# A lower bound on the energy of every unrestricted Hartree–Fock determinant with a given spin projection: two C–N σ bonds and one lone pair of dimethylformamide

Dimethylformamide (C₃H₇NO, SMILES CN(C)C=O, with its heavy atoms numbered from the left). Bond lengths in Å: C1–N, N–C3 1.44. We keep 6 electrons in 5 localized RHF/6-31G orbitals, and freeze the other 34. Filled in the mean field: 1 = σ(C1–N), 2 = σ(N–C3), 3 = p(N). Empty: 4 = σ*(N–C3), 5 = σ*(C1–N).

H = Σ h_pq E_pq + ½ Σ (pq|rs) (E_pq E_rs − δ_qr E_ps), where E_pq = a†_p↑ a_q↑ + a†_p↓ a_q↓. It is defined by these rounded integrals, in units of 10 millihartree, with h_pq = h_qp and (pq|rs) = (qp|rs) = (rs|pq). Any others are zero.
h11 = −357, h22 = −355, h33 = −310, h44 = −238, h55 = −241, h12 = −21, h14 = −2, h15 = 54, h24 = −54, h25 = 2, h45 = −1
(11|11) = 75, (11|22) = 47, (11|33) = 53, (11|44) = 44, (11|55) = 67, (22|22) = 75, (22|33) = 53, (22|44) = 67, (22|55) = 45, (33|33) = 60, (33|44) = 48, (33|55) = 48, (44|44) = 66, (44|55) = 42, (55|55) = 66
(12|12) = 2, (13|13) = 5, (14|14) = 2, (15|15) = 17, (23|23) = 4, (24|24) = 17, (25|25) = 2, (34|34) = 2, (35|35) = 2, (45|45) = 2
(11|12) = 2, (11|14) = −1, (11|15) = −7, (11|24) = 12, (11|25) = −3, (22|12) = 2, (22|14) = 3, (22|15) = −12, (22|24) = 7, (22|25) = 1, (33|12) = 2, (33|15) = −13, (33|24) = 13, (33|45) = 2, (44|12) = 1, (44|14) = 2, (44|15) = −12, (44|24) = 2, (44|25) = 1, (44|45) = 1, (55|12) = 1, (55|14) = −1, (55|15) = −3, (55|24) = 12, (55|25) = −2, (55|45) = 1
(12|14) = 2, (12|15) = −1, (12|24) = 1, (12|25) = −2, (12|45) = −2, (13|23) = 2, (13|34) = 1, (13|35) = −3, (14|24) = −1, (14|25) = −1, (14|45) = −2, (15|24) = −6, (15|25) = −1, (15|45) = −1, (23|34) = 3, (23|35) = −1, (24|45) = 1, (25|45) = 2, (34|35) = −1

Proved bounds are rounded outwards, and the gaps between them come from the printed numbers. Means, estimates and other approximate numbers below are rounded one at a time, so a list of them can miss its exact total in the last digit, and one that shows as zero may just be small.

Let E be the lowest energy of any single determinant with three up and three down electrons, whose orbitals are real combinations of these and may differ between the spins. A self-consistent field calculation finds only a stationary point. The aim is to prove how far below it the global minimum can be.

## The energy as a quadratic polynomial

A determinant is described by a density matrix γ for each spin, which is symmetric, has γ² = γ, and has the number of electrons as its trace. The mean-field determinant |22200⟩ has the energy −1244. If δ↑ and δ↓ are the changes in γ from it, and δ is their sum, the energy changes by exactly
Σ_σ tr F_σ δ_σ + ½ Σ (pq|rs) δ_pq δ_rs − ½ Σ_σ Σ (pr|qs) δ_σpq δ_σrs.
Its Fock matrix F_σpq = h_pq + Σ (pq|rs)(γ↑ + γ↓)_rs − Σ (pr|qs) γ_σrs is
for both spins: F11 = −89, F22 = −86, F33 = −47, F44 = 59, F55 = 58, F12 = −15, F14 = 1, F15 = 2, F24 = −2, F25 = −1, F45 = 4
The exchange term makes this polynomial non-convex. But we may add Σ_σ tr Λ_σ (γ_σ² − γ_σ) for any symmetric matrices Λ, as that is zero for every determinant. It adds tr Λ δ² to the quadratic part. If that makes it positive definite, completing the square gives a lower bound. We settle for the first such bound that comes within 2 millihartree of our upper bound, if one does.

## The natural multipliers

To cancel the linear terms among the filled orbitals and among the empty ones, take Λ = γ (μ − F) γ + (1 − γ)(F − μ)(1 − γ), where μ is free because the trace of δ_σ is zero. That leaves only the elements of F between filled and empty orbitals, which vanish at a stationary point. Choose μ to make the quadratic part as positive as possible:
for both spins, μ = 3: Λ11 = 92, Λ22 = 89, Λ33 = 50, Λ44 = 56, Λ55 = 55, Λ12 = 15, Λ45 = 4

Two kinds of change are most likely to make the quadratic part negative, because they move the two spins oppositely and so cost no Coulomb energy. Let Δ = F_aa − F_ii, averaged over the spins that move. Rotating a filled orbital i towards an empty one a, with δ↑_ia = −δ↓_ia = x, gives 2x² (Δ − (ii|aa) − (ia|ia)). Moving occupation, with δ↑_aa = −δ↑_ii = −δ↓_aa = δ↓_ii = x, gives 2x² (Δ − ½ (ii|ii) − ½ (aa|aa) + (ia|ia)).

| i → a | Δ | bracket for rotating | bracket for moving occupation |
| --- | --- | --- | --- |
| 1 → 4 | 148 | 102 | 79.5 |
| 1 → 5 | 147 | 63 | 93.5 |
| 2 → 4 | 145 | 61 | 91.5 |
| 2 → 5 | 144 | 97 | 75.5 |
| 3 → 4 | 106 | 56 | 45 |
| 3 → 5 | 105 | 55 | 44 |

An exact Cholesky factorization shows that the quadratic part is positive definite on traceless δ↑ and δ↓. Its lowest eigenvalue, for tr δ↑² + tr δ↓² = 1, is about 21. Completing the square on the linear terms that remain puts the polynomial's minimum at most 0.16 below −1244, so E ≥ −1244.16.

## A lower determinant

Going downhill numerically from 40 random starts, and keeping the lowest result, leads to these orbitals, as unnormalized combinations of orbitals 1 to 5:
for both spins: (1, 0, 0, −0.01, −0.01), (0, 1, 0, 0.01, 0.01) and (0, 0, 1, 0, 0)
Its occupations are about (2.00, 2.00, 2.00, 0.00, 0.00), and its mean of S² is about 0.00. Evaluating its energy exactly gives E ≤ −1244.14, which is about 0.14 below the mean field.

## What correlation adds

Let E′ be the lowest energy of any state of 6 electrons.

H is small enough to diagonalize numerically, so we use the ground state and its energy to choose a short trial state, allowing up to six configurations and 20 determinants in all. For an upper bound, mix these configurations, where |↑↓2↑↓⟩ means a†_1↑ a†_2↓ a†_3↑ a†_3↓ a†_4↑ a†_5↓ acting on the vacuum, and so on:
φ1 = |22200⟩
φ2 = |20220⟩
φ3 = |02202⟩
φ4 = |↑↑2↓↓⟩ − 2|↑↓2↑↓⟩ + |↑↓2↓↑⟩ + |↓↑2↑↓⟩ − 2|↓↑2↓↑⟩ + |↓↓2↑↑⟩
The determinant |22200⟩ has the energy −2·357 − 2·355 − 2·310 + 75 + 75 + 60 + 4·47 + 4·53 + 4·53 − 2·2 − 2·5 − 2·4 = −1244. By the Slater–Condon rules, the lower triangle of ⟨φi|H + 1244|φj⟩ is
φ1: 0
φ2: 17, 197
φ3: 17, 0, 201
φ4: −36, −24, −24, 2532
Take ψ′ = 100 φ1 − 8 φ2 − 8 φ3 + φ4. Then ⟨ψ′|H + 1244|ψ′⟩ = −32828 and ⟨ψ′|ψ′⟩ = 10140, so E′ ≤ −1244 − 32828/10140 ≤ −1247.23.

So no such determinant comes within 3.07 of the true energy.

## Result

So −1244.16 ≤ E ≤ −1244.14 is proved for this Hamiltonian. No such determinant is more than 0.02 below the one that was found.

# The same method for 6 electrons in 5 orbitals of dimethylformamide with its N–C3 bond stretched to 2.30 Å

Dimethylformamide (C₃H₇NO, SMILES CN(C)C=O, with its heavy atoms numbered from the left), with its N–C3 bond stretched from 1.44 to 2.30 Å. Bond lengths in Å: C1–N 1.44; N–C4 1.34. We keep 6 electrons in 5 localized RHF/6-31G orbitals, and freeze the other 34. Filled in the mean field: 1 = σ(C1–N), 2 = σ(N–C3), 3 = π(N–C4). Empty: 4 = σ*(N–C3), 5 = σ*(C1–N).

H = Σ h_pq E_pq + ½ Σ (pq|rs) (E_pq E_rs − δ_qr E_ps), where E_pq = a†_p↑ a_q↑ + a†_p↓ a_q↓. It is defined by these rounded integrals, in units of 10 millihartree, with h_pq = h_qp and (pq|rs) = (qp|rs) = (rs|pq). Any others are zero.
h11 = −337, h22 = −295, h33 = −292, h44 = −204, h55 = −230, h12 = −31, h14 = 13, h15 = 49, h24 = −63, h25 = 10, h45 = −3
(11|11) = 72, (11|22) = 43, (11|33) = 51, (11|44) = 34, (11|55) = 66, (22|22) = 59, (22|33) = 48, (22|44) = 47, (22|55) = 42, (33|33) = 58, (33|44) = 36, (33|55) = 48, (44|44) = 52, (44|55) = 32, (55|55) = 66
(12|12) = 3, (13|13) = 4, (14|14) = 2, (15|15) = 17, (23|23) = 5, (24|24) = 14, (25|25) = 2, (34|34) = 1, (35|35) = 2, (45|45) = 1
(11|12) = 6, (11|14) = −5, (11|15) = −6, (11|24) = 12, (11|25) = −4, (11|45) = 1, (22|12) = 2, (22|14) = 1, (22|15) = −11, (22|24) = 12, (22|25) = −1, (22|45) = 1, (33|12) = 3, (33|14) = −3, (33|15) = −13, (33|24) = 14, (33|25) = −2, (33|45) = 2, (44|12) = −1, (44|14) = 3, (44|15) = −7, (44|24) = −2, (44|45) = 1, (55|12) = 5, (55|14) = −5, (55|15) = −2, (55|24) = 12, (55|25) = −3, (55|45) = 1
(12|15) = −1, (12|24) = 3, (12|25) = −2, (12|45) = −1, (13|23) = 3, (13|35) = −3, (14|15) = 1, (14|24) = −3, (14|25) = −1, (14|45) = −1, (15|24) = −5, (15|25) = 1, (15|45) = −2, (23|34) = 2, (23|35) = −2, (24|25) = −1, (24|45) = 1, (25|45) = 1

Let E be the lowest energy of any single determinant with three up and three down electrons, whose orbitals are real combinations of these and may differ between the spins.

## The energy as a quadratic polynomial

The mean-field determinant |22200⟩ has the energy −1115.
Its Fock matrix F_σpq = h_pq + Σ (pq|rs)(γ↑ + γ↓)_rs − Σ (pr|qs) γ_σrs is
for both spins: F11 = −84, F22 = −62, F33 = −45, F44 = 13, F55 = 61, F12 = −20, F14 = 1, F24 = −1, F45 = 5

## The natural multipliers

Choose μ to make the quadratic part as positive as possible:
for both spins, μ = −18: Λ11 = 66, Λ22 = 44, Λ33 = 27, Λ44 = 31, Λ55 = 79, Λ12 = 20, Λ45 = 5

| i → a | Δ | bracket for rotating | bracket for moving occupation |
| --- | --- | --- | --- |
| 1 → 4 | 97 | 61 | 37 |
| 1 → 5 | 145 | 62 | 93 |
| 2 → 4 | 75 | 14 | 33.5 |
| 2 → 5 | 123 | 79 | 62.5 |
| 3 → 4 | 58 | 21 | 4 |
| 3 → 5 | 106 | 56 | 46 |

Here the quadratic part isn't positive. Its lowest eigenvalue, for tr δ↑² + tr δ↓² = 1, is about −1.1. For example, with the nonzero elements
δ↑22 = 1, δ↑44 = −1, δ↑14 = −1, δ↑24 = 2, δ↓22 = −1, δ↓44 = 1, δ↓14 = 1, δ↓24 = −2
it is −3. Either there is a lower determinant, or these multipliers are too weak to show that there isn't.

Going downhill numerically from 40 random starts finds nothing that is even a millihartree lower.

## Using the limits on the occupations

So far nothing says directly that each occupation lies between 0 and 1. The term (pp|pp) δ↑_pp δ↓_pp can then be negative even for a filled or an empty orbital, by taking one spin's occupation outside that range. But γ↑_pp γ↓_pp and (1 − γ↑_pp)(1 − γ↓_pp) are nonnegative, so we may subtract multiples of them, which cancels part of that term. Tuning for the most positive quadratic part, with a penalty on large multiples, and then rounding, subtract
39(1 − γ↑22)(1 − γ↓22) + 34 γ↑44 γ↓44

Use the same rule for Λ. Choose μ to make the quadratic part as positive as possible, and round:
for both spins, μ = −15: Λ11 = 69, Λ22 = 47, Λ33 = 30, Λ44 = 28, Λ55 = 76, Λ12 = 20, Λ45 = 5

An exact Cholesky factorization shows that the quadratic part is positive definite on traceless δ↑ and δ↓. Its lowest eigenvalue, for tr δ↑² + tr δ↓² = 1, is about 0.44. Completing the square on the linear terms that remain puts the polynomial's minimum at most 0.18 below −1115, so E ≥ −1115.18.

Tuning all the multipliers numerically would raise the lower bound to about −1115.07 (computed, not proved), but we keep the simpler proof.

## What correlation adds

Let E′ be the lowest energy of any state of 6 electrons.

H is small enough to diagonalize numerically, so we use the ground state and its energy to choose a short trial state, allowing up to six configurations and 20 determinants in all. For an upper bound, mix these configurations, where |↑↓220⟩ means a†_1↑ a†_2↓ a†_3↑ a†_3↓ a†_4↑ a†_4↓ acting on the vacuum, and so on:
φ1 = |22200⟩
φ2 = |20220⟩
φ3 = |02202⟩
φ4 = |↑↓220⟩ − |↓↑220⟩
φ5 = |↑↑2↓↓⟩ − 2|↑↓2↑↓⟩ + |↑↓2↓↑⟩ + |↓↑2↑↓⟩ − 2|↓↑2↓↑⟩ + |↓↓2↑↑⟩
The determinant |22200⟩ has the energy −2·337 − 2·295 − 2·292 + 72 + 59 + 58 + 4·43 + 4·51 + 4·48 − 2·3 − 2·4 − 2·5 = −1115. By the Slater–Condon rules, the lower triangle of ⟨φi|H + 1115|φj⟩ is
φ1: 0
φ2: 14, 101
φ3: 17, 0, 198
φ4: 6, −42, 0, 248
φ5: −30, −24, −24, −30, 1854
Take ψ′ = 100 φ1 − 15 φ2 − 8 φ3 − 5 φ4 + φ5. Then ⟨ψ′|H + 1115|ψ′⟩ = −42645 and ⟨ψ′|ψ′⟩ = 10351, so E′ ≤ −1115 − 42645/10351 ≤ −1119.11.

So no such determinant comes within 3.93 of the true energy.

## Result

So −1115.18 ≤ E ≤ −1115.00 is proved for this Hamiltonian. No such determinant is more than 0.18 below the mean-field one.

# The same method for 6 electrons in 5 orbitals of dimethylformamide with its N–C3 bond stretched to 3.25 Å

Dimethylformamide (C₃H₇NO, SMILES CN(C)C=O, with its heavy atoms numbered from the left), with its N–C3 bond stretched from 1.44 to 3.25 Å. Bond lengths in Å: C1–N 1.44; N–C4 1.34. We keep 6 electrons in 5 localized RHF/6-31G orbitals, and freeze the other 34. Filled in the mean field: 1 = σ(C1–N), 2 = σ(N–C3), 3 = π(N–C4). Empty: 4 = σ*(N–C3), 5 = σ*(C1–N).

H = Σ h_pq E_pq + ½ Σ (pq|rs) (E_pq E_rs − δ_qr E_ps), where E_pq = a†_p↑ a_q↑ + a†_p↓ a_q↓. It is defined by these rounded integrals, in units of 10 millihartree, with h_pq = h_qp and (pq|rs) = (qp|rs) = (rs|pq). Any others are zero.
h11 = −329, h22 = −287, h33 = −284, h44 = −161, h55 = −227, h12 = −35, h14 = 20, h15 = 48, h24 = −64, h25 = 11, h45 = −5
(11|11) = 71, (11|22) = 44, (11|33) = 50, (11|44) = 25, (11|55) = 66, (22|22) = 58, (22|33) = 49, (22|44) = 35, (22|55) = 43, (33|33) = 57, (33|44) = 26, (33|55) = 48, (44|44) = 48, (44|55) = 24, (55|55) = 66
(12|12) = 3, (13|13) = 4, (14|14) = 2, (15|15) = 17, (23|23) = 6, (24|24) = 12, (25|25) = 3, (34|34) = 1, (35|35) = 2, (45|45) = 1
(11|12) = 7, (11|14) = −6, (11|15) = −5, (11|24) = 12, (11|25) = −5, (11|45) = 1, (22|12) = 3, (22|14) = −1, (22|15) = −11, (22|24) = 15, (22|25) = −1, (22|45) = 1, (33|12) = 4, (33|14) = −4, (33|15) = −12, (33|24) = 14, (33|25) = −2, (33|45) = 2, (44|12) = −1, (44|14) = 3, (44|15) = −5, (44|24) = −5, (55|12) = 6, (55|14) = −6, (55|15) = −3, (55|24) = 12, (55|25) = −4
(12|15) = −1, (12|24) = 2, (12|25) = −2, (12|45) = −1, (13|23) = 3, (13|35) = −2, (14|15) = 1, (14|24) = −3, (14|45) = −1, (15|24) = −5, (15|25) = 1, (15|45) = −2, (23|34) = 2, (23|35) = −2, (24|25) = −1, (24|45) = 1, (25|45) = 1

Let E be the lowest energy of any single determinant with three up and three down electrons, whose orbitals are real combinations of these and may differ between the spins.

## The energy as a quadratic polynomial

The mean-field determinant |22200⟩ has the energy −1068.
Its Fock matrix F_σpq = h_pq + Σ (pq|rs)(γ↑ + γ↓)_rs − Σ (pr|qs) γ_σrs is
for both spins: F11 = −77, F22 = −52, F33 = −39, F44 = −4, F55 = 65, F12 = −20, F14 = 2, F15 = 1, F24 = 1, F25 = −1, F45 = 3

## The natural multipliers

Choose μ to make the quadratic part as positive as possible:
for both spins, μ = −21: Λ11 = 56, Λ22 = 31, Λ33 = 18, Λ44 = 17, Λ55 = 86, Λ12 = 20, Λ45 = 3

| i → a | Δ | bracket for rotating | bracket for moving occupation |
| --- | --- | --- | --- |
| 1 → 4 | 73 | 46 | 15.5 |
| 1 → 5 | 142 | 59 | 90.5 |
| 2 → 4 | 48 | 1 | 7 |
| 2 → 5 | 117 | 71 | 58 |
| 3 → 4 | 35 | 8 | −16.5 |
| 3 → 5 | 104 | 54 | 44.5 |

Here the quadratic part isn't positive. Its lowest eigenvalue, for tr δ↑² + tr δ↓² = 1, is about −12. For example, with the nonzero elements
δ↑23 = 1, δ↑34 = 1, δ↓23 = −1, δ↓34 = −1
it is −60. Either there is a lower determinant, or these multipliers are too weak to show that there isn't.

## A lower determinant

Going downhill numerically from 40 random starts, and keeping the lowest result, leads to these orbitals, as unnormalized combinations of orbitals 1 to 5:
for spin up: (1, 0, 0, 0.2, −0.03), (0, 1, 0, −0.55, 0.02) and (0, 0, 1, 0, 0)
for spin down: (1, 0, 0, −0.15, −0.04), (0, 1, 0, 0.31, 0.02) and (0, 0, 1, 0, 0)
Its occupations are about (1.95, 1.69, 2.00, 0.36, 0.00), and its mean of S² is about 0.57. Evaluating its energy exactly gives E ≤ −1069.83, which is about 1.83 below the mean field.

Its Fock matrix, which the working uses unrounded, has these elements, apart from any that round to zero:
for spin up: F11 = −83.7, F22 = −40.3, F33 = −46.4, F44 = −11, F55 = 57.4, F12 = −25.1, F14 = −2.7, F15 = 3.3, F24 = 16.2, F25 = 0.6, F45 = 3.9
for spin down: F11 = −87.5, F22 = −65.8, F33 = −49.7, F44 = 2.7, F55 = 54.4, F12 = −21.3, F14 = 8.6, F15 = 5.6, F24 = −20.1, F25 = −1.7, F45 = 0.7

With the same rule for Λ about this determinant, the best choice is μ = −27 for spin up and μ = −22 for spin down.

The quadratic part's lowest eigenvalue is then about −6.6, which isn't enough.

## Using the limits on the occupations

Tuning for the most positive quadratic part, with a penalty on large multiples, and then rounding, subtract
22(1 − γ↑22)(1 − γ↓22) + 18 γ↑44 γ↓44

With the same rule for Λ about this determinant, the best choice is μ = −23 for spin up and μ = −25 for spin down.

The quadratic part's lowest eigenvalue is then about −5.3, which isn't enough.

## Tuning all the multipliers

Large enough multipliers always make the quadratic part positive, but they leave a linear term, and completing the square then costs something. Tuning all the multipliers numerically for the best bound, with a safety margin so that the quadratic part stays positive when they are rounded, gives
for spin up: Λ11 = 64.4, Λ22 = 46.6, Λ33 = 24.6, Λ44 = 25.3, Λ55 = 78.8, Λ12 = 17.8, Λ14 = −0.7, Λ15 = 0.3, Λ24 = 0.4, Λ25 = 1.3, Λ45 = 2.8
for spin down: Λ11 = 64.8, Λ22 = 46.5, Λ33 = 24.8, Λ44 = 24.1, Λ55 = 78.5, Λ12 = 17.8, Λ14 = −0.3, Λ15 = 1.1, Λ24 = 0.6, Λ25 = 1.7, Λ45 = 2.6
and, in place of any earlier ones, the nonnegative products to subtract are 6.8(1 − γ↑11)(1 − γ↓11) + 21.7(1 − γ↑33)(1 − γ↓33) + 7 γ↑44 γ↓44 + 21.1 γ↑55 γ↓55.

An exact Cholesky factorization shows that the quadratic part is positive definite on traceless δ↑ and δ↓. Its lowest eigenvalue, for tr δ↑² + tr δ↓² = 1, is about 0.14. Completing the square on the linear terms that remain puts the polynomial's minimum at most 4.53 below −1069.83, so E ≥ −1074.36.

That leaves room for a lower determinant, so we try 260 more random starts, but they do no better than the first 40.

## Result

So −1074.36 ≤ E ≤ −1069.83 is proved for this Hamiltonian. No such determinant is more than 4.53 below the one that was found.